Twelve bosons on Haldane's sphere at 2l = 12 with V₀, V₂, V₄ and V₆ repulsion

N = 12 bosons share the 13 orbitals of one Landau level on a sphere, a finite shell with l = 6. That is the value 2l = (4/3) N − 4 of Jain's ν = 3/4 state. With n_m the number of pairs of angular momentum 2l − m (m even), and Haldane's pseudopotentials V_m as coefficients,
H = n₀ + 0.6 n₂ + 0.4 n₄ + 0.2 n₆.
Bound the ground-state energy E.

After allowing for any numerical error, bounds are rounded outwards (lower ones down, upper ones up), and the certificate's constant down. Gaps come from the printed numbers.

The 7 numbers n_m ≥ 0 sum to 66. Spread evenly over the pair states they give 34.09, the mean energy of all 2,704,156 states. The occupations 3000400000050 of the L_z orbitals give E ≤ 28.77. An unrestricted condensate (60 ms) gives E ≤ 30.28. The best vector in 61,108 occupation states (4 s) gives E ≤ 26.63. Gaps to the best upper bound are given as shares of the 7.46 gained below that mean.

Minimizing ⟨H⟩ over mean n_m, under conditions that every state obeys, bounds E from below. The rank-k density multipole has the square G_k = 12 + 2 Σ R_k(m) n_m ≥ 0, where the 6j symbol in R_k(m) = 13(−1)^m{6 6 12−m; 6 6 k} makes it a polynomial in x = (12 − m)(13 − m)/84 − 1: R₁ = x, R₂ = (84 x² + x − 28)/55.
With G₁ alone, the minimum 24.80 has n₂ = 124/3 and n₈ = 74/3, where R₁ ≈ 0.310, −0.762 and G₁ = 0. Dually, with rounded multipliers, every V_m ≥ 0.4266 + 0.5600 R₁, and Σ R_k n_m ≥ −6, so E ≥ 66·0.4266 − 6·0.5600 ≥ 24.79.
With G₁, …, G₃ alone, the minimum 25.68 has n₀ ≈ 9.51, n₂ ≈ 26.97 and n₈ = 561/19, where R₃ ≈ 0.393, −0.429, 0.062 and G₁ = G₃ = 0. Dually, again with rounded multipliers, every V_m ≥ 0.4516 + 0.5998 R₁ + 0.0871 R₃, so E ≥ 66·0.4516 − 6·0.6869 ≥ 25.68.
With G₁, …, G₄ alone, the minimum 25.82 has n₀ ≈ 6.62, n₂ ≈ 26.97, n₄ ≈ 7.56 and n₈ ≈ 24.86, where R₄ ≈ 0.208, −0.034, 0.351, −0.367 and G₁ = G₃ = G₄ = 0.
Each row gives the bound, and the multipole that its minimum violates most, both from unrounded n_m.
conditions | E ≥ | gap | worst multipole | time
G_k, k ≤ 1 | 24.80 | 25% | G₃ = −20 | <1 ms
G_k, k ≤ 2 | 24.80 | 25% | G₃ = −20 | <1 ms
G_k, k ≤ 3 | 25.68 | 13% | G₄ = −7.5 | <1 ms
G_k, k ≤ 4 | 25.82 | 11% | all ≥ 0 | <1 ms

A rounded certificate for the full linear program subtracts
0.294 G₁ + 0.042 G₃ + 0.018 G₄
from H, leaving the constant −4.2480 and pair energies ≥ 0.4552. So E ≥ 66·0.4552 − 4.2480 ≥ 25.79. The best trial state's excess of 0.84 over that sits, by unrounded values, in G₃ (52%), n₁₀ (19%), G₄ (17%), G₁ (5%) and n₆ (4%), with the other 3% in smaller terms. The unrounded certificate, which isn't printed, proves the stronger 25.82.

In all, 25.82 ≤ E ≤ 26.63, with the lower bound from the unrounded certificate.

The mean n_m at each optimum, and the structure factor from all the unrounded n_m (uncertified):
m | x | spread evenly | linear program | best trial
0 | 0.86 | 18.13 | 6.62 | 8.76
2 | 0.31 | 15.23 | 26.97 | 20.18
4 | −0.14 | 12.33 | 7.56 | 12.72
6 | −0.50 | 9.43 | 0 | 3.33
8 | −0.76 | 6.53 | 24.86 | 19.78
10 | −0.93 | 3.63 | 0 | 1.21
12 | −1.00 | 0.73 | 0 | 0.01
G_k/12 for k = 1, …, 12, linear program: 0, 0.99, 0, 0, 4.22, 1.35, 2.08, 3.49, 0.10, 1.05, 3.05, 1.86.
Best trial: 0.01, 0.98, 0.87, 0.65, 3.22, 1.02, 1.92, 3.10, 0.81, 1.34, 2.77, 1.84.

With the same H and other fluxes:
2l | E ≥ | E ≤
10 | 30.81 | 31.05
11 | 28.27 | 28.74
12 | 25.82 | 26.63
13 | 23.95 | 24.96
The cusp E(11) + E(13) − 2E(12) lies between −1.04 and 2.06, which leaves its sign open.